Ten spin-polarized electrons on Haldane's sphere at 2l = 33 with V₃ repulsion

N = 10 spin-polarized electrons share the 34 orbitals of one Landau level on a sphere, a finite shell with l = 33/2. That is the value 2l = (7/2) N − 2 of Jain's ν = 2/7 state. With n_m the number of pairs of angular momentum 2l − m (m odd), and Haldane's pseudopotentials V_m as coefficients,
H = n₃.
Bound the ground-state energy E.

Bounds are rounded outwards (lower ones down, upper ones up). Gaps come from the printed numbers.

The 17 numbers n_m ≥ 0 sum to 45. Spread evenly over the pair states they give 4.89, the mean energy of all 1.3×10⁸ states. The occupations 1100000000001110001110000000000011 of the L_z orbitals give E ≤ 1.65. An unrestricted determinant (0.2 s) gives E ≤ 1.00. Gaps to the best upper bound are given as shares of the 3.89 gained below that mean.

Minimizing ⟨H⟩ over mean n_m, under conditions that every state obeys, bounds E from below. The rank-k density multipole has the square G_k = 10 + 2 Σ R_k(m) n_m ≥ 0, where the 6j symbol in R_k(m) = 34(−1)^m{33/2 33/2 33−m; 33/2 33/2 k} makes it a polynomial in x = (33 − m)(34 − m)/577.5 − 1: R₁ = x, R₂ = (1155 x² + 2 x − 385)/768.
The G_k with k ≤ 12 leave the bound at the trivial 0. So does the full linear program, which leaves a gap of 26%.

For cubic O, O†O + OO† has no three-body part, so it constrains the n_m too. Its positivity for O = a†a†a† (T1: 45 blocks up to 6×6, 80 ms) leaves the bound as it is. Adding O = a†a†a (T2: 49 blocks up to 17×17, 0.4 s) leaves the bound as it is. In all, 0.00 ≤ E ≤ 1.00. The lower bound doesn't even rule out a zero-energy state.

The mean n_m for m ≤ 19 at each optimum, and the structure factor from all the unrounded n_m (uncertified):
m | x | spread evenly | linear program | best trial
1 | 0.83 | 5.21 | 3.63 | 4.96
3 | 0.61 | 4.89 | 0 | 1.00
5 | 0.41 | 4.57 | 4.11 | 3.31
7 | 0.22 | 4.25 | 13.98 | 4.89
9 | 0.04 | 3.93 | 0 | 5.86
11 | −0.12 | 3.61 | 5.20 | 5.58
13 | −0.27 | 3.29 | 2.71 | 4.33
15 | −0.41 | 2.97 | 0 | 3.48
17 | −0.53 | 2.65 | 6.82 | 2.57
19 | −0.64 | 2.33 | 0 | 1.83
G_k/10 for k = 1, …, 12, linear program: 0, 0.39, 0, 1.86, 1.19, 1.14, 0, 0, 1.38, 0.83, 1.56, 0.57.
Best trial: 0.07, 0.22, 1.09, 1.59, 0.60, 0.49, 0.55, 0.61, 0.70, 0.78, 0.85, 0.96.

Adding ⟨H⟩ ≤ 1.01 (just above the upper bound) and extremizing each quantity proves that every ground state has 0.86 ≤ ⟨n₁⟩ ≤ 7.49, 1.25 ≤ ⟨G₄⟩ ≤ 29.53 and G₁ ≤ 16.9. As L(L + 1) = 288.75 G₁, its angular momentum is L ≤ 69, out of a possible 120.